The best order of 7 unequal ions on a ring

7 classical particles move on a circle of radius 1: 3 of kind A (charge q = 1), 1 of kind B (charge q = 2), 1 of kind C (charge q = 4), 1 of kind D (charge q = 6) and 1 of kind E (charge q = 9). A pair at chord distance r adds qq′/r. Find the order in the ground state, and enclose its energy E₀.

Bounds, including the cost of other orders, are rounded outwards (lower ones down, upper ones up), and the closest rival's energy down and its slack up. Percentages come from the printed bounds.

Clusters first. Each pair is best off diametrically opposite, which gives AA 3 × 0.5, AB 3 × 1, AC 3 × 2, AD 3 × 3, AE 3 × 4.5, BC 1 × 4, BD 1 × 6, BE 1 × 9, CD 1 × 12, CE 1 × 18, DE 1 × 27. So E₀ ≥ 109. The sum of a triple's three such pair energies has the minimum (certified as below) AAA 1.732 (×1), AAB 2.859 (×3), AAC 5.032 (×3), AAD 7.158 (×3), AAE 10.305 (×3), ABC 7.859 (×3), ABD 11.073 (×3), ABE 15.824 (×3), ACD 18.665 (×3), ACE 26.573 (×3), ADE 37.140 (×3), BCD 24.912 (×1), BCE 34.671 (×1), BDE 46.755 (×1), CDE 65.133 (×1). Each pair lies in 5 triples, and dividing the total by 5 gives E₀ ≥ 120.13. The 35 clusters of 4, divided by 10, give 129.12. The 21 clusters of 5, divided by 10, give 137.09.

In a fixed cyclic order a pair's angle θ stays between 0 and 2π, and with r = 2 sin(θ/2) its energy has a second derivative of at least (1/8)qq′. Under shifts δ with Σqδ = 0, the pairs' Taylor terms ½ × (1/8)qq′(δ − δ′)² add up to (3/2)Σqδ², as Σq = 24. So trial angles with net torques G (per radian) bound their whole order by E ≥ E_trial − Σ (1/6)G²/q. Take ABDACAE at 0, 34, 94, 146, 190, 235, 298 degrees. For each later particle, a row gives the distance, the pair energy and the torque on that particle, each calculated from the angles.
A₁ | 0.585, 3.4203, 5.594 | 1.463, 4.102, 1.913 | 1.913, 0.5228, 0.08 | 1.992, 2.0076, −0.088 | 1.774, 0.5637, −0.147 | 1.03, 8.7372, −7.271
B₂ | 1, 12, 10.392 | 1.658, 1.2062, 0.407 | 1.956, 4.0894, 0.435 | 1.967, 1.017, −0.094 | 1.486, 12.1107, −5.452
D₃ | 0.877, 6.8435, 7.016 | 1.486, 16.1476, 7.27 | 1.885, 3.1825, 0.563 | 1.956, 27.6032, −2.934
A₄ | 0.749, 5.3389, 6.607 | 1.402, 0.7134, 0.363 | 1.941, 4.6378, 0.578
C₅ | 0.765, 5.2263, 6.309 | 1.618, 22.2492, 8.083
A₆ | 1.045, 8.6125, 7.027
particle | G | slack
A₁ | −0.081 | 0.0011
B₂ | −0.094 | 0.00074
D₃ | 0.39 | 0.0042
A₄ | −0.045 | 0.00034
C₅ | −0.168 | 0.0012
A₆ | −0.033 | 0.00018
E₇ | 0.031 | 1.8×10⁻⁵
The rows' pair energies sum to 19.3536 + 30.4233 + 53.7768 + 10.6901 + 27.4755 + 8.6125. The minimum for ABDACAE is therefore in [150.3240, 150.3319].

trial for ABDACAE | lower | upper | gap/E₀
equal spacing | 130 | 153 | 15%
equilibrium rounded to 5° | 150.01 | 150.38 | 0.25%
equilibrium rounded to 1° | 150.3240 | 150.3319 | 0.0053%
equilibrium rounded to 0.1° | 150.33005 | 150.33038 | 0.00022%
Measured from the final upper bound, the cluster bounds leave 27%, 20%, 14% and 8.8%.

The closest rival, ABEACAD, taken at 0, 33.7, 105.5, 168.6, 213.6, 257.4, 309, has the torques 0.007, −0.031, −0.027, 0.006, 0.007, 0.013, 0.026, so it can't go below its energy less its slack, 150.3799 − 0.0002 = 150.3797. Certifying all 60 orders (up to rotation and reflection) at their equilibria, in interval arithmetic, took 0.1 s. The table has the lowest 14 and the highest two.
rank | order | spacings, each to the nearest degree | E, at least
1 | ABDACAE | 34, 60, 52, 44, 45, 63, 62 | 150.33034
2 | ABEACAD | 34, 72, 63, 45, 44, 52, 51 | 150.3799
3 | AADBCAE | 27, 51, 60, 52, 45, 63, 62 | 150.3824
4 | AADACBE | 27, 51, 52, 44, 52, 72, 62 | 150.4074
5 | ABCADAE | 33, 51, 44, 52, 55, 65, 61 | 150.449
6 | AACADBE | 26, 42, 43, 52, 62, 74, 61 | 150.511
7 | AADCBAE | 27, 51, 74, 51, 34, 61, 62 | 150.512
8 | ABCAEAD | 32, 50, 45, 63, 65, 54, 50 | 150.519
9 | AACBDAE | 26, 42, 51, 60, 55, 65, 61 | 150.526
10 | AACDBAE | 26, 43, 74, 61, 34, 62, 61 | 150.532
11 | ABADCAE | 33, 32, 50, 74, 46, 63, 61 | 150.546
12 | ABEADAC | 33, 71, 65, 55, 52, 43, 42 | 150.547
13 | ABDAEAC | 32, 59, 54, 65, 63, 45, 42 | 150.566
14 | AACDABE | 26, 43, 74, 51, 34, 72, 61 | 150.579
59 | AAABCED | 24, 23, 30, 50, 86, 98, 49 | 151.91
60 | AAABDEC | 23, 23, 30, 59, 99, 86, 40 | 151.98
The first equilibrium's energy is at most 150.33035. So 150.33034 ≤ E₀ ≤ 150.33035, and the ground state is ABDACAE. Any inequivalent order costs at least 0.049 more, about 0.033% of E₀.